Stability against breakup of α K⁻ π⁻ π⁻

Four point charges move in continuous three-dimensional space, with H = Σ pᵢ²/2mᵢ + Σᵢ<ⱼ qᵢqⱼ/rᵢⱼ and ħ = 1. Particles 1 to 4 are α, K⁻, π⁻, π⁻, with charges +2, −1, −1, −1 and masses 35.28, 4.672, 1.321, 1.321 in muon masses, so that energies are in muonic hartree. Only Coulomb forces act, and nothing decays. E is the bottom of the spectrum, at zero total momentum, with identical particles symmetric in space. Labels such as 12 name groups of particles. Is there a bound state, and by how much?

All bounds are rounded outwards (lower ones down, upper ones up), with T and the required −V rounded up. Percentages come from the printed numbers and, except the first trial function's, are rounded down.

By the HVZ theorem the continuum starts at the lowest breakup into two fragments. A trial energy proves binding only against lower bounds on those. A fragment with no attraction counts as 0, and a pair with attraction −g/r and ν = 1/mᵢ + 1/mⱼ has −g²/(2ν). Triples are bounded below by a verified local energy (Barta) or by their pairs. Upper bounds come from Gaussians or from their own breakups. Rounded outwards:
12 (α K⁻): g = 2, ν = 1/35.28 + 1/4.672, energy [−8.2514, −8.2513]
13 (α π⁻), 14: g = 2, ν = 1/35.28 + 1/1.321, energy [−2.5467, −2.5466]
123 (α K⁻ π⁻), 124: [−8.9704, −8.9515], at least 8.4% below its pair 12
134 (α π⁻ π⁻): [−3.7003, −3.6908], at least 44% below its pair 13

The breakups, up to symmetry, are:
fragments | their charges | energy
123 + 4 | 0, −1 | [−8.9704, −8.9515]
12 + 34 | +1, −2 | [−8.2514, −8.2513]
134 + 2 | 0, −1 | [−3.7003, −3.6908]
13 + 24 | +1, −2 | [−2.5467, −2.5466]
234 + 1 | −3, +2 | 0
The lowest is 123 + 4.

A first trial function is exp(−Σ aᵢⱼrᵢⱼ²), with a₁₂ = 19, a₁₃ = a₁₄ = 0.20 and the rest zero. Its kinetic energy is (3/2)Σaν ≈ (3/2)(19 × 0.2424 + 2 × 0.20 × 0.7853) ≈ 7.38. Each ⟨1/r⟩ is √(8/(πΩ)), where Ω is the pair's resistance in a network of conductances aᵢⱼ: Ω₁₂ = 0.05263, Ω₁₃ = Ω₁₄ = 5.000, Ω₂₃ = Ω₂₄ = 5.053, Ω₃₄ = 10.00. The potential energy is −2 × 6.956 − 4 × 0.7136 + 2 × 0.7099 + 0.5046 ≈ −14.84. The total, about −7.46, is 17% short of −8.9704.

Sums of such Gaussians, symmetrized and with every aᵢⱼ locally optimized as a random search adds terms, under a growing cap on their widths, give in ball arithmetic the upper bounds U. Margins are relative, and rounded down.
Gaussians | U | margin below −8.9704 | below −8.9515 (no proof) | seconds
1 | −7.58 | −15.5% | −15.4% | 0.09
3 | −8.78 | −2.13% | −1.92% | 0.3
8 | −8.94 | −0.339% | −0.129% | 0.8
20 | −8.9774 | 0.0780% | 0.289% | 2.7
60 | −8.9877 | 0.192% | 0.404% | 6.5
200 | −8.9885 | 0.201% | 0.413% | 23

U first passes −8.9704 with 20 Gaussians. The system is bound, by at least 0.0181. A separate splitting of H into triples gives E ≥ −9.080, so the binding energy is at most 0.129.

In the last trial state (⟨1/r⟩ is rounded so as to raise the energy, and ⟨r⟩ is uncertified):
pairs | qᵢqⱼ | ⟨1/r⟩ | ⟨r⟩ | ⟨r⟩ of the pair alone
12 | −2 | 8.1835 | 0.184 | 0.182
13, 14 | −2 | 0.97122 | 1.99 | 0.589
23, 24 | +1 | 0.92268 | 2.01 | –
34 | +1 | 0.42948 | 3.25 | –
Its potential energy is thus V ≤ −17.977, and its kinetic energy is found to be T ≤ 34.697/m₁ + 33.511/m₂ + 0.54982/m₃ + 0.54982/m₄. For other masses the same state, best dilated, gives E ≤ −V²/(4T). That proves binding if it's below each breakup whose fragments don't have opposite charges, since a 1/r tail binds any that do. For a fragment of three or more, lighter particles keep the lower bound, and ones f times as heavy at worst multiply it by f. For example:
change | T | E ≤ | those breakups ≥ | verdict
m₁ × 0.97 | 9.0191 | −8.958 | −8.971 (123 + 4) | undecided
m₁ × 1.03 | 8.9600 | −9.017 | −9.240 (123 + 4) | undecided
m₂ × 0.97 | 9.2105 | −8.771 | −8.971 (123 + 4) | undecided
m₂ × 1.03 | 8.7798 | −9.202 | −9.240 (123 + 4) | undecided
m₃ × 0.97 | 9.0016 | −8.975 | −8.971 (123 + 4) | bound
m₃ × 1.03 | 8.9766 | −9.000 | −9.240 (123 + 4) | undecided
m₃ and m₄ × 0.97 | 9.0144 | −8.962 | −8.971 (123 + 4) | undecided
m₃ and m₄ × 1.03 | 8.9644 | −9.012 | −9.240 (123 + 4) | undecided
At the original masses it's enough that −V ≥ 17.960 > √(4 × 8.9887 × 8.9704). The repulsions add up to at most 2.275 and can only raise thresholds, so they could all be 0.74% stronger.

Suppose that only one level of the trial state's symmetry lay below ρ = −8.9704, which isn't proved. With the state's variance of 1.58 and ρ − U ≥ 0.0181, Temple's inequality would give E ≥ −8.988571 − 1.58/0.0181 ≥ −96.3, no better than −9.080. A further calculation, which weights the residual by the inverse kinetic energy (Lehmann and Goerisch), would give −9.0042. Without the hypothesis, this shows only that some level lies between that value and ρ.